A sum of squares for the cluster model in a field on an open chain of three sites

Each site has a spin ½ with Pauli matrices X, Y, Z, and a string is a product of these. Enclose the lowest eigenvalue E₀ of
  (a) H = −2X₁Z₂ − 3Z₁X₂Z₃ − Z₂X₃ − Y₁ − Y₂ − 2Y₃
  (b) H = −4X₁Z₂ − 4Z₁X₂Z₃ − 4Z₂X₃ − Y₁ − 3Y₂ − Y₃

Bounds are rounded outwards (lower ones down, upper ones up). Unless stated otherwise, percentages come from the rounded numbers as printed.

(a) Giving each term its own lowest eigenvalue, E₀ ≥ −10. The aim is to write the energy as a constant plus squares A†A, whose means cannot be negative. In A†A, two strings with real coefficients leave a cross term only if they commute, and a relative factor i reverses that. Take
  A₁ = 2Z₁X₂Z₃ + iZ₁X₂X₃ − 2Z₁Y₂Y₃
    A₁†A₁ = 9 − 4Y₃ − 8Z₂X₃
  A₂ = 4X₁ − 4Z₂ − 2X₁Y₂ + X₂X₃
    A₂² = 37 − 32X₁Z₂ − 16Y₂ + 8X₁X₂X₃
  A₃ = 6Z₃ + 3iX₃ − 2iX₁X₂ − 6Z₁X₂
    A₃†A₃ = 85 − 36Y₃ − 72Z₁X₂Z₃ − 12X₁X₂X₃ − 24Y₁
Let W = 6A₁†A₁ + 3A₂² + 2A₃†A₃, and compare it with the energy term by term:
operator | coefficient in W | in 48H
X₁Z₂ | 3·(−32) = −96 | −96
Z₁X₂Z₃ | 2·(−72) = −144 | −144
Z₂X₃ | 6·(−8) = −48 | −48
Y₁ | 2·(−24) = −48 | −48
Y₂ | 3·(−16) = −48 | −48
Y₃ | 6·(−4) + 2·(−36) = −96 | −96
X₁X₂X₃ | 3·8 + 2·(−12) = 0 | 0
1 | 6·9 + 3·37 + 2·85 = 335 | 0
So 48H = W − 335. As ⟨W⟩ ≥ 0, E₀ ≥ −335/48 ≥ −6.9792.

For an upper bound, take the state (unnormalized, with Z = 1 on ↑):
  7|↑↑↑⟩ + (5 + 4i)|↑↑↓⟩ + (5 + 4i)|↑↓↑⟩ − 6|↑↓↓⟩ + (6 + 2i)|↓↑↑⟩ + (3 + 3i)|↓↑↓⟩ + (−6 − 2i)|↓↓↑⟩ + (4 − i)|↓↓↓⟩ on sites 1, 2 and 3, with ⟨Y₁⟩ = ⟨Y₂⟩ = 37/141, ⟨Y₃⟩ = 26/47, ⟨X₁Z₂⟩ = 131/141, ⟨Z₂X₃⟩ = 37/47, ⟨Z₁X₂Z₃⟩ = 38/47
This gives ⟨H⟩ = −2·(131/141) − 3·(38/47) − 37/47 − 37/141 − 37/141 − 2·(26/47) = −315/47 ≤ −6.7021.

Hence −6.9792 ≤ E₀ ≤ −6.7021, a gap of 4.1% of the trial energy's depth below the spectrum's mean (at 0). Numerically (uncertified) E₀ ≈ −6.7312, so the lower bound has 89% of the slack. Of the unrounded lower bound's slack in the ground state, in shares rounded to add up, the squares in turn hold 20%, 58%, 22%.

(b) Term by term, E₀ ≥ −17. H is unchanged by the site permutation (1 3). Average the ground state over the group that this generates, and write ≃ between operators that then have equal means. Then H ≃ −8X₁Z₂ − 4Z₁X₂Z₃ − 2Y₁ − 3Y₂. Take
  A₁ = 2X₁Z₂ − 4Z₁X₂Z₃ + 2Z₂X₃ + Z₃ − 2iX₁X₂Z₃
    A₁†A₁ = 29 − 16Y₁Y₂Z₃ + 8X₁X₃ + 4X₁Z₂Z₃ + 8Y₂Z₃ − 16Z₁Y₂Y₃ − 8Z₁X₂ − 16Y₁ ≃ 29 − 32Y₁Y₂Z₃ + 8X₁X₃ + 4Z₁Z₂X₃ + 8Z₁Y₂ − 8Z₁X₂ − 16Y₁
  A₂ = 2 − 6Y₂ + iX₁Y₂ + 4iX₂X₃ − iY₂X₃ − 2iZ₁Z₂Z₃ + X₂Z₃
    A₂†A₂ = 63 − 24Y₂ + 4X₂Z₃ − 48Z₂X₃ − 24Z₁X₂Z₃ − 2X₁X₃ − 4Y₁X₂Z₃ − 2X₁Z₂Z₃ + 16Z₁Y₂Y₃ − 8Y₃ + 4Z₁X₂Y₃ − 4Z₁Y₂ ≃ 63 − 24Y₂ + 4Z₁X₂ − 48X₁Z₂ − 24Z₁X₂Z₃ − 2X₁X₃ − 2Z₁Z₂X₃ + 16Y₁Y₂Z₃ − 8Y₁ − 4Z₁Y₂
Let W = A₁†A₁ + 2A₂†A₂:
operator | in W | in 16H
X₁Z₂ | 2·(−48) = −96 | −128
Z₁X₂Z₃ | 2·(−24) = −48 | −64
Y₁ | −16 + 2·(−8) = −32 | −32
Y₂ | 2·(−24) = −48 | −48
Y₁Y₂Z₃ | −32 + 2·16 = 0 | 0
X₁X₃ | 8 + 2·(−2) = 4 | 0
Z₁Z₂X₃ | 4 + 2·(−2) = 0 | 0
Z₁Y₂ | 8 + 2·(−4) = 0 | 0
Z₁X₂ | −8 + 2·4 = 0 | 0
1 | 29 + 2·63 = 155 | 0
So 16H ≃ W − 155 − 32X₁Z₂ − 16Z₁X₂Z₃ − 4X₁X₃. As ⟨W⟩ ≥ 0 and no string's mean exceeds 1 in size, E₀ ≥ (−155 − 32 − 16 − 4)/16 = −207/16 = −12.9375.

For an upper bound, take the state:
  7|↑↑↑⟩ + (6 + 2i)|↑↑↓⟩ + (6 + 3i)|↑↓↑⟩ + (−6 − i)|↑↓↓⟩ + (6 + 2i)|↓↑↑⟩ + (6 + i)|↓↑↓⟩ + (−6 − i)|↓↓↑⟩ + (6 + i)|↓↓↓⟩ on sites 1, 2 and 3, with ⟨Y₁⟩ = ⟨Y₃⟩ = 20/161, ⟨Y₂⟩ = 33/161, ⟨X₁Z₂⟩ = ⟨Z₂X₃⟩ = 156/161, ⟨Z₁X₂Z₃⟩ = 155/161
This gives ⟨H⟩ = −4·(156/161) − 4·(155/161) − 4·(156/161) − 20/161 − 3·(33/161) − 20/161 = −2007/161 ≤ −12.4658.

Hence −12.9375 ≤ E₀ ≤ −12.4658, a gap of 3.8% of the trial energy's depth below the spectrum's mean (at 0). Numerically E₀ ≈ −12.5142, so the lower bound has 90% of the slack. The squares hold 55%, 11%, and the leftover terms 34%.